Smearing bounds for a quantum plasma of three species

Point charges Z fill space on a rigid background of charge density −3/(4πr_s³), with Coulomb forces, in Hartree units. We bound the ground-state energy per particle, ε, at r_s = 0.03, 0.3, 2 and 6.

Species | Fixed share | Z | Mass | Statistics
A | 0.4 | 1 | 1 | Fermi, one flavour
B | 0.2 | 3 | 2 | Bose
C | 0.4 | 5 | 4 | Bose

Bounds are rounded outwards (lower ones down, upper ones up) unless marked "about", and each species' trial energy is rounded up. Gaps come from the printed numbers.

Following Lieb and Narnhofer, smear each charge over a radius R, with a share Q(y) of it within yR. By Newton's theorem that lowers the repulsion, and with the self-energies Z²α/R added the electrostatic energy is positive. Here α = (1 + ∫₀¹Q²/y² dy)/2. The background costs ZβR²/(2r_s³) more, with β = ∫₀¹y² dQ. The best R = r_s∛(Zα/β) bounds the potential energy by −cZ^(5/3)/r_s, where c = (3/2)∛(α²β).

(a) The density ∝ (1 + 5y²)(1 − y)/y has Q = (6/5)y² − (4/5)y³ + 3y⁴ − (12/5)y⁵, so Q²/y² = (36/25)y² − (48/25)y³ + (196/25)y⁴ − (264/25)y⁵ + (321/25)y⁶ − (72/5)y⁷ + (144/25)y⁸. Then 2α = 1 + 12/25 − 12/25 + 196/125 − 44/25 + 321/175 − 9/5 + 16/25 = 1297/875, and β = 3/5 − 12/25 + 2 − 12/7 = 71/175. So ∛(α/β) = 1.222 and c ≤ 0.9095.

(b) The density ∝ (1 + 3y)(1 − y⁵) has Q = (8/15)y³ + (6/5)y⁴ − (1/5)y⁸ − (8/15)y⁹, so Q²/y² = (64/225)y⁴ + (32/25)y⁵ + (36/25)y⁶ − (16/75)y⁹ − (236/225)y¹⁰ − (32/25)y¹¹ + (1/25)y¹⁴ + (16/75)y¹⁵ + (64/225)y¹⁶. Then 2α = 1 + 64/1125 + 16/75 + 36/175 − 8/375 − 236/2475 − 8/75 + 1/375 + 1/75 + 64/3825 = 630929/490875, and β = 8/25 + 4/5 − 4/25 − 24/55 = 144/275. So ∛(α/β) = 1.071 and c ≤ 0.9004.

(c) The density ∝ y(1 + 2y³)(1 − y) has Q = (35/12)y⁴ − (7/3)y⁵ + (10/3)y⁷ − (35/12)y⁸, so Q²/y² = (1225/144)y⁶ − (245/18)y⁷ + (49/9)y⁸ + (175/9)y⁹ − (2345/72)y¹⁰ + (245/18)y¹¹ + (100/9)y¹² − (175/9)y¹³ + (1225/144)y¹⁴. Then 2α = 1 + 175/144 − 245/144 + 49/81 + 35/18 − 2345/792 + 245/216 + 100/117 − 25/18 + 245/432 = 235295/185328, and β = 35/18 − 5/3 + 70/27 − 7/3 = 29/54. So ∛(α/β) = 1.057 and c ≤ 0.9006.

The uniform ball has α = β = 3/5 and c = 9/10, the best of these. Here ⟨Z^(5/3)⟩ = 0.4 + 0.2 × 6.2403 + 0.4 × 14.620 = 7.4961, which one radius for all would raise to ∛(⟨Z²⟩²⟨Z⟩) = ∛(12.2² × 3) = 7.6433. Ideal Fermi seas bound the kinetic energy by (0.4 × 0.45778)/r_s² = 0.18311/r_s². From above, fermions take the best of a Fermi sea and a polarized determinant of Gaussians on a bcc lattice while bosons take a Bogoliubov state or a bcc crystal of Gaussians. The species are either mixed but independent, or apart in neutral domains, and the table has each one's energy per particle.

r_s | 0.03 | 0.3 | 2 | 6
ε ≥, uniform balls of one radius | −25.9 | −20.90 | −3.394 | −1.142
ε ≥, (a) | −23.9 | −20.70 | −3.364 | −1.132
ε ≥, (b) | −21.6 | −20.47 | −3.329 | −1.120
ε ≥, (c) | −21.6 | −20.47 | −3.330 | −1.121
ε ≥, uniform balls with R ∝ ∛Z | −21.5 | −20.46 | −3.328 | −1.120
A mixed | 498.9 (sea) | 4.11 (sea) | −0.033 (sea) | −0.039 (crystal)
B mixed | −36.8 (Bogoliubov) | −5.89 (crystal) | −1.344 (crystal) | −0.488 (crystal)
C mixed | −143.4 (Bogoliubov) | −29.79 (crystal) | −5.236 (crystal) | −1.813 (crystal)
ε ≤, mixed | 134.9 | −11.45 | −2.376 | −0.838
A apart | 1929.7 (sea) | 17.57 (sea) | 0.150 (sea) | −0.047 (sea)
B apart | −59.3 (Bogoliubov) | −7.68 (crystal) | −2.143 (crystal) | −0.806 (crystal)
C apart | −163.1 (Bogoliubov) | −33.41 (crystal) | −5.956 (crystal) | −2.068 (crystal)
ε ≤, apart | 694.8 | −7.87 | −2.751 | −1.007
best gap/(0.9⟨Z^(5/3)⟩/r_s) | 70% | 40% | 17% | 10%

With each species in its own neutral domain, the kinetic bound becomes about 0.70160/r_s², so ε ≥ 554.6 at r_s = 0.03. That exceeds the upper bound, so there they don't separate in that way.